The saturation field of a spin-½ Heisenberg strip with three sites, four triangles and one square per cell

Each cell n ∈ ℤ has spins aₙ, bₙ and cₙ of length ½ (ħ = 1), and

H = H₀ − h Sᶻ_total, with H₀ = Σₙ [aₙ·bₙ + aₙ·cₙ + bₙ·cₙ + cₙ·aₙ₊₁ + cₙ·bₙ₊₁ + aₙ·aₙ₊₁ + bₙ·bₙ₊₁].

Bracket h_sat, the least h at which the polarized state is a ground state.

Upper bounds are rounded up, after adding a tiny safety margin.

The polarized state has ⟨H₀⟩ = 1.75 per cell. A magnon (one spin lowered by a step) of momentum k costs an eigenvalue of h + T, where the Hermitian matrix T has

T_aa = −2.5 + cos k, T_bb = −2.5 + cos k, T_cc = −2, T_ab = 0.5, T_ac = 0.5 (1 + e^(−ik)), T_bc = 0.5 (1 + e^(−ik)).

With u = cos k, det(h + T) = (h − 3)(h + u − 3)(h + u − 1). This is h(h − 3)(h − 2) at k = 0 and (h − 3)(h − 4)(h − 2) at k = π. Over all k, the largest root in h occurs at k = π. Below it a magnon lowers the energy, so h_sat ≥ h₁ = 4, where det(h + T) = (u + 1)(u + 3).

For each spin let ν = ½ − Sᶻ and β = S⁺. Then, summing the quadratic form over sites, H = const + β†(h + T)β + V, with

V = Σₙ [ν(aₙ)ν(bₙ) + ν(aₙ)ν(cₙ) + ν(bₙ)ν(cₙ) + ν(cₙ)ν(aₙ₊₁) + ν(cₙ)ν(bₙ₊₁) + ν(aₙ)ν(aₙ₊₁) + ν(bₙ)ν(bₙ₊₁)].

At h = 4, with |A|² = A†A, β†(h + T)β = Σₙ [(1/8) |a⁺ₙ + b⁺ₙ + 4c⁺ₙ + a⁺ₙ₊₁ + b⁺ₙ₊₁|² + (1/4) |a⁺ₙ + b⁺ₙ|² + (3/8) |a⁺ₙ + a⁺ₙ₊₁|² + (3/8) |b⁺ₙ + b⁺ₙ₊₁|² + (1/8) |a⁺ₙ − b⁺ₙ₊₁|² + (1/8) |b⁺ₙ − a⁺ₙ₊₁|²]. Every part is nonnegative at h₁, so h_sat = h₁ exactly.

For comparison, H is the sum of the translates of

K = (1/2) (a₁·b₁ + a₂·b₂) + a₁·c₁ + b₁·c₁ + c₁·a₂ + c₁·b₂ + a₁·a₂ + b₁·b₂ − h[(1/2) (aᶻ₁ + aᶻ₂ + bᶻ₁ + bᶻ₂) + cᶻ₁],

whose polarized state lies below all its states with 1, 2, 3 and 4 magnons beyond h ≈ 4.00000, 3.366, 2.179 and 1.200 respectively (no larger number needs more than the highest of these), so h_sat ≤ 4.00001.

With coupling g on bₙ·bₙ₊₁, the cluster c₁…c₃ confirms each h₁ as h_sat to 0.00001:

g | h₁ | reached at
−1 | (3 + √17)/2 ≈ 3.5616 | k = π
0.25 | (11 + √13)/4 ≈ 3.6514 | k = π
0.5 | (6 + √2)/2 ≈ 3.7071 | k = π
1.5 | (8 + √2)/2 ≈ 4.7071 | k = π
2 | (9 + √5)/2 ≈ 5.6180 | k = π
3 | (11 + √17)/2 ≈ 7.5616 | k = π